One electron in FH₄¹²⁺, with neighbouring nuclei 0.5 bohr apart

Nuclei of charges 9, 1, 1, 1 and 1 are fixed with the last four 0.5 bohr from the first, in tetrahedral directions. In atomic units and in the continuum, an electron has h = −∇²/2 − Σ Zₖ/rₖ. Bound its lowest level E.

Final and intermediate bounds are rounded outwards (lower ones down, upper ones up), with their coefficients rounded in the safe direction and distances between nuclei down. Gaps come from the printed bounds.

1. The united atom. With kinetic shares 9/13, 1/13, 1/13, 1/13, 1/13, h is an average of atoms of charge 13, so E ≥ −13²/2 = −84.5.

2. One function on each nucleus. With K = (κ² − ∇²)/2, each 1/rₖ is K/κ on e^(−κrₖ) and at most K/(2κ) on its K-orthogonal complement (Coulomb Sturmians). In K's inner product their normalized overlap is S = (1 + κd)e^(−κd) at distance d. So h's nth level is at least −κ²/2 if Σ Zₖ + λₙ ≤ 2κ, where λₙ is the nth largest eigenvalue of SₖₗZₗ.
At κ = 11.1, S is at most 0.0255 (d = 0.5) and 0.0012 (d = 0.5√(8/3)), and λ₁ is at most the largest row sum with the weights 1, 0.029, 0.029, 0.029, 0.029:
nucleus 1: 9 + 0.116·0.0255 ≤ 9.003
nuclei 2, 3, 4 and 5: 1 + (9·0.0255 + 0.087·0.0012)/0.029 ≤ 8.918
As 13 + 9.003 ≤ 2·11.1, E ≥ −11.1²/2 ≥ −61.61.

3. A ball around each nucleus. For any vector field F, −∇² ≥ div F − F². Take F outward, of size Z(1 − x²) with x = r/a, in disjoint balls of radius a, and zero outside. In a ball that leaves the potential −W, with W ≤ Z²(1 − x²)²/2 + 2Zx/a + Σ Zₖ/(dₖ − ax), summed over the other nuclei at distances dₖ. That sum is convex, so it lies below its chord. The resulting quartic is convex for x ≥ 0.6, and below that x² − x⁴/2 ≥ 0.82x². Outside the balls the attraction is harmonic, so it peaks on a surface, where it's below W. Hence E ≥ −max W.
Nucleus 1, a = 0.35: the chord runs from 4/0.5 = 8 to 4/0.15 ≤ 26.67, so
W ≤ 48.5 + 70.10x − 81x² + 81x⁴/2 ≤ max(48.5 + 70.10²/(4·66.42), 78.1) = 78.1.
Nuclei 2, 3, 4 and 5, a = 0.15: the chord runs from 9/0.5 + 3/0.8164 ≤ 21.68 to 9/0.35 + 3/0.6664 ≤ 30.22, so
W ≤ 22.18 + 21.88x − x² + x⁴/2 ≤ max(22.18 + 0.6·21.88 − 0.36·0.82, 43.56) = 43.56.
So E ≥ −78.1.

4. A trial state. Put e^(−s) at nucleus 1, with s = 9r. Its kinetic energy is (1/2)·9², and its potential is 9·v(s), with v = 1/s − (1/s + 1)e^(−2s).
Charge 9 at the centre: v = 1.
Charge 4 at distance 0.5: s = 4.5 and v ≥ 0.22207.
So E ≤ (1/2)·9² − 9·(9 + 4·0.22207) ≤ −48.49.

Result: −61.61 ≤ E ≤ −48.49. Relative to the trial state's total binding, 48.49, the gaps are 74.3% (united atom), 27.1% (Sturmians) and 61.1% (balls). The nuclei repel by 36/0.5 + 6/(0.5√(8/3)) ≥ 79.34, so the total is at least 17.73, above the −81/2 of separated nuclei.

Second case. Nuclei of charges 9, 1, 1, 1 and 1 are fixed with the last four 0.8 bohr from the first, in tetrahedral directions.

1. The united atom. As in the last case.

2. A ball around each nucleus.
Nucleus 1, a = 0.56: the chord runs from 4/0.8 = 5 to 4/0.24 ≤ 16.67, so
W ≤ 45.5 + 43.82x − 81x² + 81x⁴/2 ≤ max(45.5 + 43.82²/(4·66.42), 48.82) ≤ 52.73.
Nuclei 2, 3, 4 and 5, a = 0.24: the chord runs from 9/0.8 + 3/1.306 ≤ 13.55 to 9/0.56 + 3/1.066 ≤ 18.89, so
W ≤ 14.05 + 13.68x − x² + x⁴/2 ≤ max(14.05 + 0.6·13.68 − 0.36·0.82, 27.23) = 27.23.
So E ≥ −52.73.

3. A trial state. Put e^(−s) at nucleus 1, with s = 9r. Its kinetic energy is (1/2)·9², and its potential is 9·v(s), with v = 1/s − (1/s + 1)e^(−2s).
Charge 9 at the centre: v = 1.
Charge 4 at distance 0.8: s = 7.2 and v ≥ 0.13888.
So E ≤ (1/2)·9² − 9·(9 + 4·0.13888) ≤ −45.49.

Result: −52.73 ≤ E ≤ −45.49. Relative to the trial state's total binding, 45.49, the gaps are 85.8% (united atom) and 15.9% (balls). The nuclei repel by 36/0.8 + 6/(0.8√(8/3)) ≥ 49.59, so the total is at least −3.14, above the −81/2 of separated nuclei.

Third case. Nuclei of charges 9, 1, 1, 1 and 1 are fixed with the last four 1.2 bohr from the first, in tetrahedral directions.

1. The united atom. As in the last case.

2. A ball around each nucleus.
Nucleus 1, a = 0.84: the chord runs from 4/1.2 ≤ 3.334 to 4/0.36 ≤ 11.12, so
W ≤ 43.834 + 29.22x − 81x² + 81x⁴/2 ≤ max(43.834 + 29.22²/(4·66.42), 32.554) ≤ 47.05.
Nuclei 2, 3, 4 and 5, a = 0.36: the chord runs from 9/1.2 + 3/1.959 ≤ 9.032 to 9/0.84 + 3/1.599 ≤ 12.60, so
W ≤ 9.532 + 9.124x − x² + x⁴/2 ≤ max(9.532 + 0.6·9.124 − 0.36·0.82, 18.156) ≤ 18.16.
So E ≥ −47.05.

3. A trial state. Put e^(−s) at nucleus 1, with s = 9r. Its kinetic energy is (1/2)·9², and its potential is 9·v(s), with v = 1/s − (1/s + 1)e^(−2s).
Charge 9 at the centre: v = 1.
Charge 4 at distance 1.2: s = 10.8 and v ≥ 0.092592.
So E ≤ (1/2)·9² − 9·(9 + 4·0.092592) ≤ −43.83.

Result: −47.05 ≤ E ≤ −43.83. Relative to the trial state's total binding, 43.83, the gaps are 92.8% (united atom) and 7.3% (balls). The nuclei repel by 36/1.2 + 6/(1.2√(8/3)) ≥ 33.06, so the total is at least −13.99, above the −81/2 of separated nuclei.